Anticommutation bounds for the Ising–Dzyaloshinskii–Moriya model on a 7-site fragment of the face-centred cubic lattice

With Pauli matrices X, Y, Z on 7 sites, H is the sum of
−2ZᵢZⱼ + XᵢYⱼ − YᵢXⱼ on i–j = 1–3, 1–4, 2–4, 2–6, 3–4, 3–5, 3–6, 3–7, 4–6, 4–7, 5–6, 6–7
Bound its lowest eigenvalue E₀.

Bounds, including those on the stars' eigenvalues, are rounded outwards (lower ones down, upper ones up). Percentages come from the printed bounds.

The 36 terms alone give E₀ ≥ −12×2 − 24×1 = −48. If strings P anticommute in pairs, (Σ cP)² = Σ c². Split H into such groups, and add up their minima:
  −2Z₁Z₃ + X₃Y₅ − Y₃X₇ ≥ −√6
  X₁Y₃ − 2Z₃Z₄ + X₃Y₆ ≥ −√6
  −Y₁X₃ − Y₃X₅ − 2Z₃Z₇ ≥ −√6
  −2Z₁Z₄ + X₃Y₄ + X₄Y₆ ≥ −√6
  X₁Y₄ − 2Z₂Z₄ + X₄Y₇ ≥ −√6
  −Y₁X₄ − 2Z₄Z₆ − Y₄X₇ ≥ −√6
  X₂Y₄ − Y₃X₄ − 2Z₄Z₇ ≥ −√6
  −Y₂X₄ − 2Z₂Z₆ − Y₄X₆ ≥ −√6
  X₂Y₆ − Y₅X₆ − 2Z₆Z₇ ≥ −√6
  −Y₂X₆ − 2Z₅Z₆ − Y₆X₇ ≥ −√6
  −2Z₃Z₅ − Y₃X₆ + X₃Y₇ ≥ −√6
  −2Z₃Z₆ + X₅Y₆ + X₆Y₇ ≥ −√6
So E₀ ≥ −12×√6 ≥ −29.394.

Or split H into stars, each with half of each of one site's bonds. Their lowest eigenvalues are at least −2.001 for {1,2,5}, −5.001 for {3,4,6} and −3.001 for {7}, so E₀ ≥ −24.007.

From above, take a stabilizer state with Z₁Z₃ = Z₁Z₄ = Z₂Z₄ = Z₂Z₆ = Z₃Z₅ = Z₃Z₇ = +1. Then Z₃Z₄ = Z₁Z₃·Z₁Z₄ = +1, Z₃Z₆ = Z₁Z₃·Z₁Z₄·Z₂Z₄·Z₂Z₆ = +1, Z₄Z₆ = Z₂Z₄·Z₂Z₆ = +1, Z₄Z₇ = Z₁Z₃·Z₁Z₄·Z₃Z₇ = +1, Z₅Z₆ = Z₁Z₃·Z₁Z₄·Z₂Z₄·Z₂Z₆·Z₃Z₅ = +1 and Z₆Z₇ = Z₁Z₃·Z₁Z₄·Z₂Z₄·Z₂Z₆·Z₃Z₇ = +1. The other 24 terms average 0, as each anticommutes with one of these (X₁Y₃ with Z₁Z₄, Y₁X₃ with Z₁Z₄, X₁Y₄ with Z₁Z₃, Y₁X₄ with Z₁Z₃, X₂Y₄ with Z₁Z₄, Y₂X₄ with Z₁Z₄, X₂Y₆ with Z₂Z₄, Y₂X₆ with Z₂Z₄, …). So E₀ ≤ −12×2 = −24.

Diagonalization certifies −24.00001 ≤ E₀ ≤ −23.99999. Relative to that upper bound, the groups are 22% off, the stars 0.029% and the stabilizer state <0.001%. A moment bound minimizes ⟨H⟩ requiring only ⟨O†O⟩ ≥ 0, for O in the span of 1 and:
  the 21 single Paulis (105 moments after symmetry): E₀ ≥ −43.923, 83% off
  the 36 terms, knowing only which anticommute (Lovász): E₀ ≥ −28.087, 17% off
  the terms, with their true products (331 moments): E₀ ≥ −24.00001, <0.001% off
  + all strings on a site or bond (1007 moments, 0.4 s): E₀ ≥ −24.00001, <0.001% off
  + products of touching terms (2390 moments, 7 s): E₀ ≥ −24.00001, <0.001% off
  + products of any two terms (3443 moments, 69 s): E₀ ≥ −24.00001, <0.001% off

Uncertified means of each type of term:
term | Lovász | last relaxation | a ground state
ZZ | 0.854 | 1.000 | 1.000
XY | −0.316 | 0.000 | 0.000
YX | 0.316 | 0.000 | 0.000